Four protons and four neutrons in the 0f7/2 shell with pairing and a hexadecapole force: bounds on the lowest I = 0, T = 0 level

Four protons and four neutrons occupy one j = 7/2 orbit, a finite basis of 16 states, as in the simplest model of ⁴⁸Cr on a ⁴⁰Ca core. In MeV,
H = −1.5 n₀ − 0.37 n₁ + 0.33 n₂ + 0.44 n₃ − 0.11 n₄ − 0.45 n₅ + 0.33 n₆ − 0.07 n₇,
where n_J counts the pairs of angular momentum J = 0, …, 7 (isospin 1 for even J, 0 for odd). The pair energies are those of a hexadecapole–hexadecapole attraction, rounded, with a further 0.5 MeV of attraction for J = 0. Bound E, the lowest of the six levels with total spin I = 0 and isospin T = 0.

Bounds are rounded outwards (lower ones down, upper ones up), and the certificate's collected terms down. Gaps and percentages come from the printed numbers.

⟨H⟩ depends only on the mean n_J ≥ 0, so minimizing it under any conditions that every state obeys bounds E from below. There are 8·7/2 = 28 pairs, so E ≥ 28·(−1.5) = −42. Written as a sum over pairs, T² fixes Y = n₀ + n₂ + n₄ + n₆ at T(T + 1)/2 + 3·8·6/8 = 18. Likewise I² fixes X = 2 n₁ + 6 n₂ + 12 n₃ + 20 n₄ + 30 n₅ + 42 n₆ + 56 n₇ at I(I + 1) + 8·6·j(j + 1) = 756. These sum rules give −19.16, at n₀ = 40/3, n₆ = 14/3 and n₇ = 10.

The square of the rank-k multipole operator (k = 2, …, 7) can't be negative. Recoupled into pairs, it is G_k = 8 + 2 Σ R_k(J) n_J ≥ 0, with R_k(J) = −8(−1)^J{7/2 7/2 J; 7/2 7/2 k} (a 6j symbol). The isovector one (k ≥ 1) is G′_k = 24 + 2 (Σ_(J even) − 3 Σ_(J odd)) R_k(J) n_J ≥ 0. The SO(5) quasi-spin Casimir gives n₀ = [(8 − v)(14 − v)/4 + t(t + 1)]/8 at seniority v and reduced isospin t. State counting allows (v, t) = (0, 0), (4, 0), (6, 1) and (8, 0), with n₀ = 7/2, 5/4, 3/4 and 0, so n₀ ≤ 7/2.

Of these 14 inequalities the minimum violates eight. Each step imposes the violated one that raises the bound most. Only the closest runners-up are named, and bounds come from the unrounded minima.
1. Imposing n₀ ≤ 7/2 gives E ≥ −8.92, at n₀ = 7/2, n₄ = 29/2, n₅ = 47/13 and n₇ = 83/13. In its place, G₇ (which was −19) would give −9.86, G₅ (which was −19) would give −10.67 and G′₁ (which was −46) would give −13.89.
2. G₅ = 8 − (6006 n₀ + 286 n₁ − 3146 n₂ + 78 n₃ + 2678 n₄ − 2178 n₅ + 742 n₆ − 98 n₇)/3003 is −9.10 there. Imposing G₅ ≥ 0 gives E ≥ −8.05, at n₀ = 7/2, n₄ = 469/66, n₅ = 385/39, n₆ = 244/33 and n₇ = 5/39. In its place, G′₁ (which was −22) would give −8.45, G′₅ (which was −4.4) would give −8.46 and G₇ (which was −0.93) would give −8.62.
3. G′₅ = 24 − (6006 n₀ − 858 n₁ − 3146 n₂ − 234 n₃ + 2678 n₄ + 6534 n₅ + 742 n₆ + 294 n₇)/3003 is −12.7 there. Imposing G′₅ ≥ 0 gives E ≥ −6.65, at n₀ = 7/2, n₂ ≈ 2.83, n₄ ≈ 7.88, n₅ ≈ 5.30, n₆ ≈ 3.79 and n₇ ≈ 4.70. In its place, G₂ (which was −4.9) would give −7.54.
4. G₇ = 8 − (12870 n₀ − 10010 n₁ + 6006 n₂ − 2730 n₃ + 910 n₄ − 210 n₅ + 30 n₆ − 2 n₇)/6435 is −2.60 there. Imposing G₇ ≥ 0 gives E ≥ −6.36, at n₀ = 7/2, n₁ = 17/16, n₂ ≈ 2.05, n₄ = 101/16, n₅ = 11/2, n₆ = 221/36 and n₇ = 55/16. In its place, G′₁ (which was −11) would give −6.44.
Now all 14 hold. For a certificate, subtract the conditions with rounded multipliers, collect terms, and give all 28 pairs the lowest coefficient:
H ≥ H − 0.615 (7/2 − n₀) − 0.204 G₅ − 0.136 G′₅ − 0.114 G₇ − 0.608 (Y − 18) − 0.00931 (X − 756)
≥ 10.0218 − 0.5850 n₀ − 0.5854 n₁ − 0.5837 n₂ + 0.2746 n₃ − 0.5849 n₄ − 0.5851 n₅ − 0.5845 n₆ − 0.5848 n₇
≥ 10.0218 − 28·0.5854 ≥ −6.37. The unrounded certificate, which isn't printed, proves the stronger −6.36.
Leaving out one group at a time, the linear program falls to −7.53 without the odd-rank G_k and to −7.42 without the G′_k, and can spare seniority or the even-rank G_k.

Trial states in this sector bound E from above. The one of seniority 0, with n_J ≈ 3.50, 0.83, 2.69, 1.94, 4.83, 3.06, 6.98, 4.17, gives E ≤ −3.71. One of greatest G₂, with n_J ≈ 2.67, 1.38, 4.22, 1.78, 4.48, 1.69, 6.62, 5.14, gives E ≤ −1.76. The best I = 0, T = 0 vector in 390 determinants (30 ms), with n_J ≈ 3.13, 1.05, 2.55, 1.06, 5.85, 4.03, 6.47, 3.86, gives E ≤ −4.374. The best vector's excess of 1.996 MeV over −6.37 comes from the certificate's terms (multiplier times value in the unrounded state), led by 0.86·1.06 for n₃ (46%), 0.136·4.82 for G′₅ (33%), 0.615·0.368 for (7/2 − n₀) (11%), 0.204·0.505 for G₅ (5%) and 0.114·0.722 for G₇ (4%).

For O of the form a†a†a† (T1) or a†a†a (T2), the three-body terms of O†O + OO† ≥ 0 cancel, which leaves 37 matrix conditions on the n_J, of size ≤ 8. Step 4 violates 23, above all T2 at rank 1/2 and isospin 1/2. That one implies −60 n₀ − 103 n₁ − 2 n₂ + 199 n₃ + 93 n₄ − 41 n₅ − 58 n₆ + 35 n₇ ≥ 0, where step 4 has −198, and this cut alone gives −6.17. With all 37, a minimum (uncertified) has n_J ≈ 3.11, 1.07, 2.53, 0.99, 5.92, 4.09, 6.44, 3.84.
conditions | E ≥ | gap | time
sum rules | −19.16 | 270% | <1 ms
linear program | −6.36 | 36% | 3 ms
+ T1 | −5.10 | 13% | 20 ms
+ T2 | −4.428 | 0.99% | 70 ms
Gaps to the upper bound are shares of the 5.472 MeV of binding below 1.098, the mean energy of all T = 0 states. So −4.428 ≤ E ≤ −4.374 MeV, with the lower bound from the T2 row, whose own certificate isn't printed.

Nearby spins have these numbers of levels, two lower bounds and upper bound.
I | levels | linear program | + T1, T2 | E ≤
0 | 6 | −6.36 | −4.43 | −4.37
1 | 3 | −4.09 | −1.93 | −0.34
2 | 13 | −5.55 | −4.06 | −2.93
3 | 9 | −4.46 | −2.63 | −0.55
4 | 18 | −5.42 | −3.84 | −3.18
5 | 12 | −4.90 | −3.29 | −1.70
6 | 17 | −5.20 | −3.47 | −2.11
7 | 11 | −4.02 | −2.12 | −0.47
The lowest T = 0 level lies at or below −4.37. Run on all 16 possible spins, listed or not, the linear program leaves I = 0, 2, 3, 4, 5, 6 or 8 for it, the least bound among the rest being −4.09 at I = 1. Adding T1 and T2 proves that I = 0, the least bound among the rest being −4.06 at I = 2.